Exact dimer ground states of a spin-½ chain with two dimers per cell

Each cell n ∈ ℤ has spins aₙ, bₙ, cₙ and dₙ of length ½ (ħ = 1), in that order. With Tₙ = aₙ + bₙ and Uₙ = cₙ + dₙ,

H = D + λV, D = Σₙ [0.5 Tₙ² + 0.5 Uₙ²], V = Σₙ [bₙ·Uₙ + 2 aₙ₊₁·Uₙ + 2 bₙ₊₁·Uₙ].

Singlets on these dimers have energy 0. Bracket the range −λ₋ ≤ λ ≤ λ₊ in which no state is lower.

Bounds are rounded outwards (lower ones down, upper ones up). Percentages come from the printed bounds.

If C is a spin, or a sum of spins, outside a dimer of total spin T, and has length at most ℓ, then −r T²/2 ≤ C·T ≤ ℓ T²/2, with r = 1 for ℓ = ½ and ℓ + 1 otherwise, the triplet being the worst case. H ≥ 0 as long as each dimer's term in D pays for its terms in λV.

For λ > 0, the terms of V, grouped by dimer, obey (bₙ + aₙ₊₁ + bₙ₊₁)·Uₙ + (aₙ₊₁ + bₙ₊₁)·Uₙ ≥ −(5/2 + 2) Uₙ²/2, so λ₊ ≥ 2/9. H is also the sum of the translates of

0.5 T₂² + 0.5 U₁² + λ[b₁·U₁ + 2 a₂·U₁ + 2 b₂·U₁],

which on b₁…b₂ first turns negative at |λ| = 0.4672 for total spin ½ and 1.0806 for 3/2 (and no sooner for any other), so λ₊ ≥ 0.467.

Any state with ⟨λV⟩ < 0 wins once |λ| > ⟨D⟩/|⟨V⟩|. Trial states that gained little or nothing are left out. As a product state that repeats every cell, couple c₁ with a₂ to a singlet, so that ⟨c₁·a₂⟩ = −3/4; likewise d₁ with b₂. Per cell this has ⟨D⟩ = 3/2 and ⟨V⟩ = −3, so λ₊ ≤ 1/2. The best state of a finite run, with singlets elsewhere, gives λ₊ ≤ 0.4837 on a₁…b₂ (total spin 0) and 0.4833 on a₁…b₃ (0). Matrix-product states of bond dimension χ give λ₊ ≤ 1.9857/4.1129 ≤ 0.4828 (χ = 16). Sharing each term among its copies in a cluster, equally or optimally, gives these lower bounds on λ₊:

best cluster tried of each length | equal shares | optimized | short of 0.4828 by | time
b₁…b₂ | 0.467 | 0.467 | 3.3% | 0.02 s
b₁…c₂ | 0.467 | 0.467 | 3.3% | 0.02 s
b₁…d₂ | 0.368 | 0.471 | 2.4% | 0.02 s
b₁…a₃ | 0.466 | 0.471 | 2.4% | 0.04 s
b₁…b₃ | 0.467 | 0.4796 | 0.66% | 0.09 s
b₁…c₃ | 0.467 | 0.4796 | 0.66% | 0.2 s
b₁…d₃ | 0.404 | 0.4801 | 0.56% | 0.6 s
b₁…a₄ | 0.465 | 0.4801 | 0.56% | 3 s

So 0.4801 ≤ λ₊ ≤ 0.4828. The lower bound comes from the row b₁…d₃, and the upper from the state with χ = 16, by separate certificates that are not printed.

For λ < 0, the terms of −V, grouped by dimer, obey −(bₙ + aₙ₊₁ + bₙ₊₁)·Uₙ − (aₙ₊₁ + bₙ₊₁)·Uₙ ≥ −(3/2 + 1) Uₙ²/2, so λ₋ ≥ 2/5. H is also the sum of the translates of

0.5 T₂² + 0.5 U₁² + λ[b₁·U₁ + 2 a₂·U₁ + 2 b₂·U₁],

which on b₁…b₂ first turns negative at |λ| = 1.4806 for total spin 3/2 and 0.8000 for 5/2 (and no sooner for any other), so λ₋ ≥ 0.8.

As a product state that repeats every cell, point a₁, b₁, c₁, d₁ up. Per cell this has ⟨D⟩ = 2 and ⟨V⟩ = 5/2, so λ₋ ≤ 4/5. So λ₋ = 4/5 exactly.